Weighted Anderson clusters for the spin-(1, ½, ½, 1) Heisenberg orthogonal-dimer chain

Each cell n ∈ ℤ has spins aₙ, bₙ, cₙ and dₙ of lengths 1, ½, ½ and 1 (ħ = 1), and

H = Σₙ [−aₙ·bₙ − aₙ·cₙ − bₙ·dₙ − cₙ·dₙ + 0.5 (bₙ·cₙ + dₙ·aₙ₊₁)].

Bound the ground-state energy per cell, e, by sharing each coupling among its copies in a finite cluster, equally and then optimally.

Gaps come from the printed, rounded bounds.

If the translates of K add up to H, then e is at least K's lowest level. All bounds are verified and rounded outwards. On the consecutive sites c₁, d₁, a₂, b₂, c₂, d₂, a₃ (written c₁…a₃), equal shares give

K = −a₂·b₂ − a₂·c₂ − b₂·d₂ − (1/2) (c₁·d₁ + c₂·d₂) + (1/2) b₂·c₂ + (1/4) (d₁·a₂ + d₂·a₃).

The lowest sectors of K begin at −2.6103 for total spin ½ (30 multiplets), −2.524 for 3/2 (42), −2.359 for 5/2 (34) and −2.115 for 7/2 (18). So e ≥ −2.611.

The lowest multiplet has ⟨c₁·d₁⟩ = 0.495 and ⟨c₂·d₂⟩ = 0.473; ⟨d₁·a₂⟩ = −1.53 and ⟨d₂·a₃⟩ = −1.60. To first order, moving part of a positive coupling to a copy with a higher mean, or of a negative coupling to a copy with a lower mean, raises the level. Optimizing and rounding gives

K = −a₂·b₂ − a₂·c₂ − b₂·d₂ − c₂·d₂ + 0.5 b₂·c₂ + 0.25 d₁·a₂ + 0.25 d₂·a₃.

The lowest sectors of K begin at −2.6053 for total spin ½, −2.6053 for 3/2, −2.424 for 5/2 and −2.161 for 7/2. So e ≥ −2.606. These shares leave c₁ out altogether.

Matrix-product states of bond dimension χ give e ≤ −2.494 (χ = 2), −2.529 (χ = 4), −2.539 (χ = 8), −2.542 (χ = 16) and −2.543 (χ = 32 to 48). For 12 of the 22 clusters tried, picked by their results, the table has the lower bound with equal shares, that level's total spin, and the bound with optimized shares. A gap is the distance to −2.543 as a fraction of |e| ≈ 2.543.

cluster | spins | states | equal shares | total spin | gap | optimized | gap | time
a₁…a₂ | 5 | 108 | −2.629 | 2 | 3.4% | −2.629 | 3.4% | 0.02 s
b₁…c₂ | 6 | 144 | −2.649 | 0 | 4.2% | −2.649 | 4.2% | 0.03 s
a₁…b₂ | 6 | 216 | −2.618 | 3/2 | 2.9% | −2.616 | 2.9% | 0.02 s
c₁…d₂ | 6 | 216 | −2.618 | 3/2 | 2.9% | −2.616 | 2.9% | 0.03 s
d₁…a₃ | 6 | 324 | −2.606 | 1 | 2.5% | −2.606 | 2.5% | 0.02 s
a₁…c₂ | 7 | 432 | −2.608 | 1 | 2.6% | −2.606 | 2.5% | 0.04 s
c₁…b₃ | 8 | 1296 | −2.615 | 0 | 2.8% | −2.606 | 2.5% | 0.1 s
b₁…b₃ | 9 | 2592 | −2.595 | ½ | 2.0% | −2.589 | 1.8% | 0.1 s
a₁…a₃ | 9 | 3888 | −2.603 | 1 | 2.4% | −2.583 | 1.6% | 0.3 s
a₁…b₃ | 10 | 7776 | −2.586 | 3/2 | 1.7% | −2.574 | 1.2% | 0.5 s
a₁…c₃ | 11 | 15552 | −2.573 | 2 | 1.2% | −2.566 | 0.90% | 0.9 s
b₁…d₃ | 11 | 15552 | −2.573 | 2 | 1.2% | −2.566 | 0.90% | 1 s

So −2.566 ≤ e ≤ −2.543. The lower bound comes from the row b₁…d₃, whose shares are listed below. The cluster b₁…c₂, which cuts a₁·b₁, a₁·c₁ on the left and b₂·d₂, c₂·d₂ on the right, leaves an optimized gap of 0.106, which is 1.7 times the 0.063 of d₁…a₃, which cuts b₁·d₁, c₁·d₁ on the left and a₃·b₃, a₃·c₃ on the right. On b₁…b₃ optimizing gains 0.006. With the rest kept equal, reweighting aₙ·bₙ, bₙ·dₙ and cₙ·dₙ alone recovers 78% of the unrounded gain; bₙ·cₙ and dₙ·aₙ₊₁ alone, 54% (separate gains need not add up).

On b₁…d₃, the rounded shares below, listed from left to right, prove e ≥ −2.566. At the optimum, some state of the lowest level gives all copies of a term one mean. The means are uncertified.

term | copies' means at equal shares | new shares | common mean at the optimum | trial state
aₙ·bₙ | 0.48, 0.48 | −0.55, −0.45 | 0.485 | 0.482
aₙ·cₙ | 0.48, 0.48 | −0.55, −0.45 | 0.485 | 0.482
bₙ·dₙ | 0.49, 0.47, 0.50 | −0.24, −0.64, −0.12 | 0.484 | 0.482
cₙ·dₙ | 0.49, 0.47, 0.50 | −0.24, −0.64, −0.12 | 0.484 | 0.482
bₙ·cₙ | 0.25, 0.25, 0.25 | 0.17, 0.16, 0.17 | 0.250 | 0.250
dₙ·aₙ₊₁ | −1.54, −1.51 | 0.21, 0.29 | −1.505 | −1.480

Periodic rings have the uncertified energies per cell −2.6052 for 2 cells (below [−2.566, −2.543]) and −2.4483 for 3 (above).

With coupling J on bₙ·cₙ and dₙ·aₙ₊₁, the cluster c₁…a₃ has these rounded best shares. The upper bounds use χ ≤ 16.

J | equal-share bound | shares of cₙ·dₙ | dₙ·aₙ₊₁ | e ≥ | e ≤
0.25 | −2.292 | 0, −1 | 0.125, 0.125 | −2.290 | −2.249
0.75 | −2.948 | 0, −1 | 0.375, 0.375 | −2.939 | −2.860
1 | −3.298 | 0, −1 | 0.5, 0.5 | −3.284 | −3.196
1.5 | −4.285 | 0, −1 | 0.75, 0.75 | −4.125 | −4.124999